LiHe⁴⁺ at a bond length of 2, lowest π state: bounding the mean distance from the nucleus of charge 2 from both sides by a moment bootstrap

An electron moves around two fixed nuclei on the z axis: A, of charge 3, at z = −1, and B, of charge 2, at z = 1. Its distances are a from A and b from B. E is the lowest level with angular momentum 1 about the z axis. In atomic units, without the constant Coulomb energy between A and B,
  H = −∇²/2 + V, with V = −3/a − 2/b.
Take it as known from a trial state that E ≤ −2.0682. The trial state's other means are not bounds, however. The task is to bound the mean distance from the nucleus of charge 2 in the exact state, without a basis set.

The configurations are |a − b| ≤ 2 ≤ a + b. Let c = (a² + b² − 4)/(2ab), the cosine of the angle between the directions to A and B. The lowest state is unique and has no nodes beyond those that its symmetry forces, so it is χ times a function of a and b, where χ = x + iy. As ∇²χ = 0, ∇²(χf) = χΔf, where Δf = ∇²f + 2∇χ·∇f/χ. Then
  |∇a|² = 1, |∇b|² = 1, ∇a·∇b = c, Δa = 4/a, Δb = 4/b.
The quantity to bound is the mean of O = b. In the trial state, which comes from a large variational calculation, this mean is about 2.11 (computed).

Let ψ be the lowest state, ⟨X⟩ the mean of X with weight |ψ|², and g = ∇ ln(ψ/χ). For any function f, ⟨f(H − E)⟩ = 0, which after integrating by parts reads
  ⟨f|g|²/2 + f(V − E) − Δf/4⟩ = 0.
For any vector field Y, integrating by parts gives
  ⟨Y·g + div Y/2⟩ = 0,
where div includes the weight |χ|², so that div(h∇v) = ∇h·∇v + hΔv. Here Y and ∇f must stay bounded near the charges, have no jumps, and grow at most like a power, so that no boundary term is left. The bootstrap keeps a few of these identities, forgets that they come from a wave function, and allows any probability distribution of the configuration and of g that satisfies them. The bound is the most extreme mean of any allowed distribution. An identity that this distribution already satisfies can't improve it alone. One that it violates may not either, if other distributions tie with it. To prove a bound, add the identities with multipliers, so that f and Y become sums. Completing the square in g gives
  ⟨f(V − E) − Δf/4 + div Y/2 − |Y|²/(2f)⟩ ≤ 0, provided that f ≥ 0.
As f ≥ 0, this stays true with E raised to −2.0682. Call the function in these brackets U. Then if O + U ≥ C everywhere, ⟨O⟩ ≥ C, and if O − U ≤ C everywhere, ⟨O⟩ ≤ C. “Proved” means that this was verified rigorously for all configurations by Bernstein subdivision. Proved bounds are rounded outwards. Limits are for ε → 0⁺, and a vanishing probability can still add to a mean that is large there. The distributions are rounded, so they meet even the kept identities only to within about 3% of their terms.

Each round scans a list of 26 simple identities (27 for the upper bound) for single additions, taking each f with its matching Y. It also looks for groups, by adding all the identities up to some degree and, if they gain, dropping the least useful in turn. It sets aside additions that gain too little, are numerically doubtful, or would bring more than 6 new identities or 14 in all. Of the rest it keeps the one with the largest estimate of ln(old gap/new gap)/(n + 1), even if another has a better bound. Here n is the number of identities added, and the gap is to the trial state's mean of O. Any other additions shown are picked afterwards, and only if their bounds are worse and don't nearly tie. The tests on the distributions also come afterwards, and play no part in the choice.

First the lower bound. Start with (1), (2) and (3):
  (1) f = 1: ⟨|g|²⟩/2 − 3⟨1/a⟩ − 2⟨1/b⟩ − E = 0.
  (2) Y = ∇a: ⟨∇a·g⟩ + 2⟨1/a⟩ = 0.
  (3) Y = ∇b: ⟨∇b·g⟩ + 2⟨1/b⟩ = 0.
With f = 0.06 and Y = 0.1∇a + 0.2∇b, ⟨O⟩ ≥ 0.44 is proved.

Round 1. Some of the candidate identities:
  (4) f = b: ⟨b|g|²⟩/2 − ⟨1/b⟩ − 2 − 3⟨b/a⟩ − E⟨b⟩ = 0.
  (5) Y = b∇a: ⟨b∇a·g⟩ + 2⟨b/a⟩ + ⟨c⟩/2 = 0.
  (6) Y = b∇b: ⟨b∇b·g⟩ + 5/2 = 0.
  (7) f = a: ⟨a|g|²⟩/2 − ⟨1/a⟩ − 3 − 2⟨a/b⟩ − E⟨a⟩ = 0.
  (8) Y = a∇b: ⟨a∇b·g⟩ + 2⟨a/b⟩ + ⟨c⟩/2 = 0.
  (9) f = b²: ⟨b²|g|²⟩/2 − 5/2 − 3⟨b²/a⟩ − 2⟨b⟩ − E⟨b²⟩ = 0.
  (10) Y = b²∇a: ⟨b²∇a·g⟩ + 2⟨b²/a⟩ + ⟨bc⟩ = 0.
  (11) Y = b²∇b: ⟨b²∇b·g⟩ + 3⟨b⟩ = 0.
  (12) Y = a∇a: ⟨a∇a·g⟩ + 5/2 = 0.
Adding identities to those kept so far would give (computed):
  (4), (5) and (6): ⟨O⟩ ≥ 1.18
  (9), (10) and (11): ⟨O⟩ ≥ 1.14
  (7), (8) and (12): ⟨O⟩ ≥ 1.80
Keep (7), (8) and (12). Leaving one of them out would give, for example (computed):
  (7) and (8) alone: ⟨O⟩ ≥ 1.61
  (7) and (12) alone: ⟨O⟩ ≥ 1.10
With f = 3.52 + 0.11a and Y = (6.35 − 1.3a)∇a + (0.3 + 1.8a)∇b, ⟨O⟩ ≥ 1.79 is proved.
The allowed distribution with the smallest ⟨O⟩ is about this one (computed), which no wave function has:
  probability 0.47 at a = 1.03, b = 1.99 (on the side of A), with g = −1.38∇a − 0.593∇b
  probability 0.35 at a = 2.53, b = 1.28 (on the side of B), with g = −0.806∇a − 1.28∇b
  probability 0.11 at a = 1, b = 3 (on the axis, on the side of A), with g = −1.39∇a − 0.579∇b
  probability 0.07 at a = 0.95, b = 1.05 (between A and B, on the side of A), with g = −1.41∇a − 0.555∇b
  probability 0.012ε at a = 1/ε + 2, b = 1/ε (far away, on the axis, on the side of B), with g = 11.8∇a − 16.4∇b

Round 2. Some of the candidate identities, tested on this distribution with E = −2.0682:
  (6) as above.
    Here the left side is −2.32 + 2.50 ≈ 0.18.
  (4) as above.
    Here the left side is 2.84 − 0.61 − 2.00 − 4.48 + 3.72 ≈ −0.53.
  (5) as above.
    Here the left side is −2.92 + 2.99 + 0.19 ≈ 0.26.
  (13) f = a²: ⟨a²|g|²⟩/2 − 5/2 − 2⟨a²/b⟩ − 3⟨a⟩ − E⟨a²⟩ = 0.
    Here the left side tends to +∞.
  (14) Y = a²∇b: ⟨a²∇b·g⟩ + 2⟨a²/b⟩ + ⟨ac⟩ = 0.
    Here the left side tends to −∞.
Adding identities to those kept so far would give (computed):
  (6): no gain (meaning under about 1% of what is left to gain)
  (4), (5) and (6): ⟨O⟩ ≥ 1.84
  (5): ⟨O⟩ ≥ 1.83
  (13) and (14): ⟨O⟩ ≥ 1.87
Keep (13) and (14). Leaving one of them out would give, for example (computed):
  (13) alone: ⟨O⟩ ≥ 1.81
With f = 3.49 − 0.17a + 0.37a² and Y = (5.2 + 0.02a)∇a + (0.74 + 0.8a + 0.6a²)∇b, ⟨O⟩ ≥ 1.86 is proved.
The allowed distribution with the smallest ⟨O⟩ is about this one (computed), which no wave function has:
  probability 0.37 at a = 2.4, b = 1.45 (on the side of B), with g = −1.01∇a − 1.17∇b
  probability 0.26 at a = 1.31, b = 2.54 (on the side of A), with g = −1.34∇a − 0.722∇b
  probability 0.19 at a = 1.02, b = 0.98 (between A and B, on the side of B), with g = −1.41∇a − 0.589∇b
  probability 0.14 at a = 0.65, b = 2.65 (on the axis, on the side of A), with g = −1.47∇a − 0.43∇b
  probability 0.04 at a = 1.1, b = 3.1 (on the axis, on the side of A), with g = −1.39∇a − 0.625∇b

Round 3. Some of the candidate identities, tested on this distribution with E = −2.0682:
  (15) Y = ab∇b: ⟨ab∇b·g⟩ + 5⟨a⟩/2 + ⟨bc⟩/2 = 0.
    Here the left side is −4.16 + 3.89 + 0.51 ≈ 0.24.
  (16) f = ab: ⟨ab|g|²⟩/2 − ⟨a/b⟩ − ⟨b/a⟩ − 2⟨a⟩ − 3⟨b⟩ − ⟨c⟩/2 − E⟨ab⟩ = 0.
    Here the left side is 4.69 − 0.99 − 1.59 − 3.11 − 5.63 − 0.18 + 5.63 ≈ −1.18.
  (17) Y = ab∇a: ⟨ab∇a·g⟩ + 5⟨b⟩/2 + ⟨ac⟩/2 = 0.
    Here the left side is −4.58 + 4.70 + 0.32 ≈ 0.44.
  (4) as above.
    Here the left side is 3.14 − 0.62 − 2.00 − 4.78 + 3.88 ≈ −0.38.
  (5) as above.
    Here the left side is −3.18 + 3.19 + 0.18 ≈ 0.19.
  (6) as above.
    Here the left side is −2.76 + 2.50 ≈ −0.26.
Adding identities to those kept so far would give (computed):
  (15): ⟨O⟩ ≥ 1.880
  (4), (5) and (6): ⟨O⟩ ≥ 1.959
  (15), (16) and (17): ⟨O⟩ ≥ 1.999
Keep (15), (16) and (17). Leaving one of them out would give, for example (computed):
  (16) and (17) alone: ⟨O⟩ ≥ 1.915
  (15) and (16) alone: ⟨O⟩ ≥ 1.982
With f = 9.308 − 0.14a + 0.3a² − 0.24ab and Y = (13.92 − 2.3a + 0.4ab)∇a + (1.86 + 3.7a + 0.2a² − 0.7ab)∇b, ⟨O⟩ ≥ 1.994 is proved.
The allowed distribution with the smallest ⟨O⟩ is about this one (computed), which no wave function has:
  probability 0.497 at a = 1.04, b = 1.85 (on the side of A), with g = −1.36∇a − 0.507∇b
  probability 0.23 at a = 2.4, b = 3 (on the side of A), with g = −1.26∇a − 0.764∇b
  probability 0.22 at a = 2.21, b = 1.16 (on the side of B), with g = −∇a − 0.936∇b
  probability 0.049 at a = 0.5, b = 2.5 (on the axis, on the side of A), with g = −1.47∇a − 0.32∇b
  probability 0.004 at a = 1.75, b = 0.25 (between A and B, on the side of B), with g = −1.02∇a − 0.875∇b

Round 4. Some of the candidate identities, tested on this distribution with E = −2.0682:
  (6) as above.
    Here the left side is −2.38 + 2.50 ≈ 0.12.
  (4) as above.
    Here the left side is 2.84 − 0.57 − 2.00 − 4.60 + 4.11 ≈ −0.22.
Adding identities to those kept so far would give (computed):
  (6): ⟨O⟩ ≥ 2.003
  (4): ⟨O⟩ ≥ 2.033
Keep (4). With f = 7.639 + 0.28a − 0.4b + 0.17a² − 0.12ab and Y = (10.48 − 1.6a + 0.5ab)∇a + (1.98 + 3a + 0.2a² − 0.8ab)∇b, ⟨O⟩ ≥ 2.029 is proved.

Now the upper bound. Start with (1), (2) and (3).
No bound is found with these alone, so the search first adds (4) and (5).
With f = 0.0006 + 1.065b and Y = (1.6b − 0.004)∇a + 0.624∇b, ⟨O⟩ ≤ 2.259 is proved.

Round 1. Adding identities to those kept so far would give (computed):
  (6): ⟨O⟩ ≤ 2.202
  (8) and (12): ⟨O⟩ ≤ 2.173
  (12): ⟨O⟩ ≤ 2.195
  (8): ⟨O⟩ ≤ 2.247
  (15), (16) and (17): ⟨O⟩ ≤ 2.211
Keep (8) and (12). With f = 0.1166 + 1.35b and Y = (−0.13 − 0.1a + 2.2b)∇a + (0.95 + 0.08a)∇b, ⟨O⟩ ≤ 2.176 is proved.
The allowed distribution with the largest ⟨O⟩ is about this one (computed), which no wave function has:
  probability 0.788 at a = 1.16, b = 2.34 (on the side of A), with g = −1.5∇a − 0.32∇b
  probability 0.14 at a = 4.2, b = 2.2 (on the axis, on the side of B), with g = −1.39∇a − 0.42∇b
  probability 0.072 at a = 1.6, b = 0.4 (between A and B, on the side of B), with g = −0.899∇a − 1.64∇b

Round 2. Some of the candidate identities, tested on this distribution with E = −2.0682:
  (18) f = a³: ⟨a³|g|²⟩/2 − 9⟨a⟩/2 − 2⟨a³/b⟩ − 3⟨a²⟩ − E⟨a³⟩ = 0.
    Here the left side is 18.8 − 7.3 − 12.0 − 11.1 + 24.6 ≈ 13.0.
  (19) Y = a³∇a: ⟨a³∇a·g⟩ + 7⟨a²⟩/2 = 0.
    Here the left side is −20.6 + 13.0 ≈ −7.6.
  (20) Y = a³∇b: ⟨a³∇b·g⟩ + 2⟨a³/b⟩ + 3⟨a²c⟩/2 = 0.
    Here the left side is −20.3 + 12.0 + 4.3 ≈ −4.0.
  (16) as above.
    Here the left side is 5.18 − 0.95 − 1.68 − 3.23 − 6.54 − 0.24 + 7.19 ≈ −0.27.
  (17) as above.
    Here the left side is −5.87 + 5.45 + 0.47 ≈ 0.05.
  (15) as above.
    Here the left side is −4.73 + 4.04 + 0.62 ≈ −0.07.
  (6) as above.
    Here the left side is −2.61 + 2.50 ≈ −0.11.
Adding identities to those kept so far would give (computed):
  (18), (19) and (20): ⟨O⟩ ≤ 2.148
  (15), (16) and (17): ⟨O⟩ ≤ 2.171
  (6): ⟨O⟩ ≤ 2.170
Keep (18), (19) and (20). Leaving one of them out would give, for example (computed):
  (18) and (20) alone: ⟨O⟩ ≤ 2.149
  (18) and (19) alone: ⟨O⟩ ≤ 2.161
With f = 0.552 + 1.572b + 0.008a³ and Y = (0.35 − 0.1a + 2.6b − 0.004a³)∇a + (1.26 + 0.2a + 0.02a³)∇b, ⟨O⟩ ≤ 2.15 is proved.
The allowed distribution with the largest ⟨O⟩ is about this one (computed), which no wave function has:
  probability 0.346 at a = 2.2, b = 1.6 (on the side of B), with g = −1.35∇a − 0.607∇b
  probability 0.32 at a = 0.82, b = 2.11 (on the side of A), with g = −1.48∇a − 0.37∇b
  probability 0.11 at a = 1.2, b = 2.16 (on the side of A), with g = −1.47∇a − 0.39∇b
  probability 0.097 at a = 2.7, b = 4.7 (on the axis, on the side of A), with g = −1.51∇a − 0.27∇b
  probability 0.087 at a = 1.04, b = 2.17 (on the side of A), with g = −1.48∇a − 0.38∇b
  probability 0.04 at a = 1.25, b = 0.75 (between A and B, on the side of B), with g = −1.24∇a − 0.887∇b

Round 3. Some of the candidate identities, tested on this distribution with E = −2.0682:
  (14) as above.
    Here the left side is −3.78 + 3.00 + 0.75 ≈ −0.03.
  (13) as above.
    Here the left side is 4.26 − 2.50 − 3.00 − 4.67 + 6.02 ≈ 0.11.
  (21) Y = a²∇a: ⟨a²∇a·g⟩ + 3⟨a⟩ = 0.
    Here the left side is −4.79 + 4.67 ≈ −0.12.
  (7) as above.
    Here the left side is 2.21 − 0.79 − 3.00 − 1.65 + 3.22 ≈ −0.01.
  (9) as above.
    Here the left side is 7.9 − 2.5 − 11.3 − 4.3 + 11.2 ≈ 1.0.
  (10) as above.
    Here the left side is −9.06 + 7.55 + 1.08 ≈ −0.43.
  (11) as above.
    Here the left side is −7.04 + 6.42 ≈ −0.62.
Adding identities to those kept so far would give (computed):
  (14): no gain
  (13), (14) and (21): ⟨O⟩ ≤ 2.144
  (7): ⟨O⟩ ≤ 2.147
  (9), (10) and (11): ⟨O⟩ ≤ 2.138
Keep (9), (10) and (11). Leaving one of them out would give, for example (computed):
  (9) and (10) alone: ⟨O⟩ ≤ 2.143
  (9) and (11) alone: ⟨O⟩ ≤ 2.145
With f = 1.4766 + 1.2835b + 0.138b² + 0.005a³ and Y = (1.64 − 0.18a + 2.2b + 0.22b² − 0.02a³)∇a + (1.42 + 0.35a + 0.04b² + 0.03a³)∇b, ⟨O⟩ ≤ 2.139 is proved.
One more round was tried, but did not end in a better proved bound.

Together, 2.029 ≤ ⟨O⟩ ≤ 2.139.